Order of two Bloch levels at Γ in a hexagonal lattice with plane group p31m

A particle in the infinite continuum has H = −∇² + V, with

V = 0.1 C₁ − 0.05 C₂
C₁ = cos x + cos y + cos(x − y)
C₂ = sin(2x − y) − sin(x − 2y) − sin(x + y)

The coordinates are the phases bᵢ·r of the cell's reciprocal basis, so ∇² = ∂x² + ∂x∂y + ∂y², with energies in units of ħ²b₁²/2m. Reciprocal vectors G = (h, j) have integer entries, and |G|² = h² + hj + j².

At Bloch vector k = (0, 0), sector A is even under (x, y) → (−x, −x + y) and (y, x). Sector B is even under (−y, x − y), and odd under (−x, −x + y). Bound their lowest levels, E_A and E_B, and Δ = E_B − E_A.

Bounds are rounded outwards (lower ones down, upper ones up). Percentages and bounds on Δ come from the printed numbers.

Term by term V ≥ −(0.1×3 + 0.05×3) = −0.45, and subdividing the cell proves V ≥ v = −0.169.

Sector A has symmetrized waves of kinetic energy 0, 1, 3, …, of which six are needed.

function | kinetic energy t | mean square
f₁ = 1 | 0 | 1
f₂ = cos x + cos y + cos(x − y) | 1 | 3/2
f₃ = cos(2x − y) + cos(x − 2y) + cos(x + y) | 3 | 3/2
f₄ = sin(2x − y) − sin(x − 2y) − sin(x + y) | 3 | 3/2
f₅ = cos 2x + cos 2y + cos(2x − 2y) | 4 | 3/2
f₆ = sin(3x − 2y) + sin(3x − y) − sin(2x − 3y) − sin(2x + y) − sin(x − 3y) − sin(x + 2y) | 7 | 3

C₁f₁ = f₂
C₂f₁ = f₄
Vf₁ = 0.1 f₂ − 0.05 f₄
C₁f₂ = (3/2) f₁ + f₂ + f₃ + (1/2) f₅
C₂f₂ = (1/2) f₆
Vf₂ = 0.15 f₁ + 0.1 f₂ + 0.1 f₃ + 0.05 f₅ − 0.025 f₆

So f₁ has energy θ = 0, and squared couplings (after normalization) w₂ = 0.1²×(3/2) = 0.015 and w₄ = 0.05²×(3/2) = 0.00375. Orthogonal to f₁ and f₂, H ≥ t + v ≥ 3 − 0.169 = 2.831. So E = −0.0149 is a lower bound if the Schur complement of H − E on f₁ and f₂ is nonnegative. Each other function lowers that by at most the product of its couplings over t + v − E, which leaves [[a, b], [b, c]], with
a = 0.0149 − 0.00375/2.8459 ≥ 0.01358
c = 1.67235 − 0.015/2.8459 − 0.00375/3.8459 − 0.001875/6.8459 ≥ 1.66583
b = 0.15
As a > 0 and ac ≥ b², E_A ≥ −0.0149. From above, f₁ + u f₂ has energy (0.3 u + 1.65 u²)/(1 + 1.5 u²), and u = −0.09 gives E_A ≤ −0.0134.

Sector B starts at t = 1, 4, 7, …, of which six are needed.

function | t | mean square
g₁ = sin x − sin y − sin(x − y) | 1 | 3/2
g₂ = sin 2x − sin 2y − sin(2x − 2y) | 4 | 3/2
g₃ = cos(3x − 2y) − cos(3x − y) − cos(2x − 3y) + cos(2x + y) + cos(x − 3y) − cos(x + 2y) | 7 | 3
g₄ = sin(3x − 2y) − sin(3x − y) + sin(2x − 3y) − sin(2x + y) − sin(x − 3y) + sin(x + 2y) | 7 | 3
g₅ = sin 3x − sin 3y − sin(3x − 3y) | 9 | 3/2
g₆ = cos(4x − 3y) − cos(4x − y) − cos(3x − 4y) + cos(3x + y) + cos(x − 4y) − cos(x + 3y) | 13 | 3

C₁g₁ = −g₁ + (1/2) g₂
C₂g₁ = (1/2) g₃
Vg₁ = −0.1 g₁ + 0.05 g₂ − 0.025 g₃
C₁g₂ = (1/2) g₁ − (1/2) g₄ + (1/2) g₅
C₂g₂ = (1/2) g₃ + (1/2) g₆
Vg₂ = 0.05 g₁ − 0.025 g₃ − 0.05 g₄ + 0.05 g₅ − 0.025 g₆

Here θ = 1 − 0.1 = 0.9, and w₂ = 0.05² = 0.0025 and w₃ = 0.025²×2 = 0.00125. Keeping g₁ and g₂, with E = 0.8989 below 7 − 0.169:
a = 0.0011 − 0.00125/5.9321 ≥ 0.00088
c = 3.1011 − 0.00625/5.9321 − 0.0025/7.9321 − 0.00125/11.9321 ≥ 3.09962
|b| = |0.05 − 0.00125/5.9321| ≤ 0.04979
As a > 0 and ac ≥ b², E_B ≥ 0.8989. From above, g₁ + u g₂ has energy (0.9 + 0.1 u + 4 u²)/(1 + u²), and u = −0.016 gives E_B ≤ 0.8992.

So far 0.9123 ≤ Δ ≤ 0.9141, which already puts A lower. Now let P project on a sector's n functions of least kinetic energy, listed above or not. Ritz's upper bound ignores the rest. Schur's lower bound keeps the couplings to them, but lowers V to −0.169 among them. Aronszajn's lowers W = V + 0.169 ≥ 0 to WP(PWP)⁻¹PW, and also bounds the second level, which Temple's inequality needs.

sector | n | Ritz (upper) | Schur | Aronszajn | Temple | (upper − best lower)/splitting | time
A | 1 | 0.000 | −0.019 | −0.018 | −0.021 | 2.0% | 3 ms
A | 4 | −0.014733 | −0.014745 | −0.014745 | −0.014783 | 0.0013% | 3 ms
A | 10 | −0.01474388 | −0.01474390 | −0.01474390 | −0.01474390 | 2.2×10⁻⁶% | 3 ms
B | 1 | 0.9000 | 0.8989 | 0.8989 | 0.8987 | 0.12% | 3 ms
B | 4 | 0.89899367 | 0.89899351 | 0.89899352 | 0.89899320 | 1.6×10⁻⁵% | 3 ms
B | 10 | 0.89899353 | 0.89899352 | 0.89899352 | 0.89899352 | 1.1×10⁻⁶% | 3 ms

Hence 0.91373740 ≤ Δ ≤ 0.91373743, and A is lower. Among all the levels at this k (uncertified), E_A is band 1 and E_B is band 2.

First-order perturbation theory gives Δ = 0.9. Second order gives 0 − 0.015/1 − 0.00375/3 ≈ −0.016250 for A, which is provably too low, by about 0.16% of |Δ|. For B it gives 0.9 − 0.0025/3 − 0.00125/6 ≈ 0.898958, which is provably too low, by about 0.0039% of |Δ|.

Against E_A ≈ −0.014743890 (from a more precise calculation), at n = 4 the Ritz value, −0.014733114, is 0.000010776 too high and the Schur bound, −0.014744249, is 0.000000359 too low. The omitted part of the state has mean kinetic energy 4.8 and mean potential −0.02 (uncertified), where the bound assumes −0.169. Giving every omitted function the least of their kinetic energies, 4, makes the Schur bound −0.014747651, which multiplies its error by 10. Using the floor −0.45 instead makes the Schur bound −0.014744974, which multiplies its error by 3.0.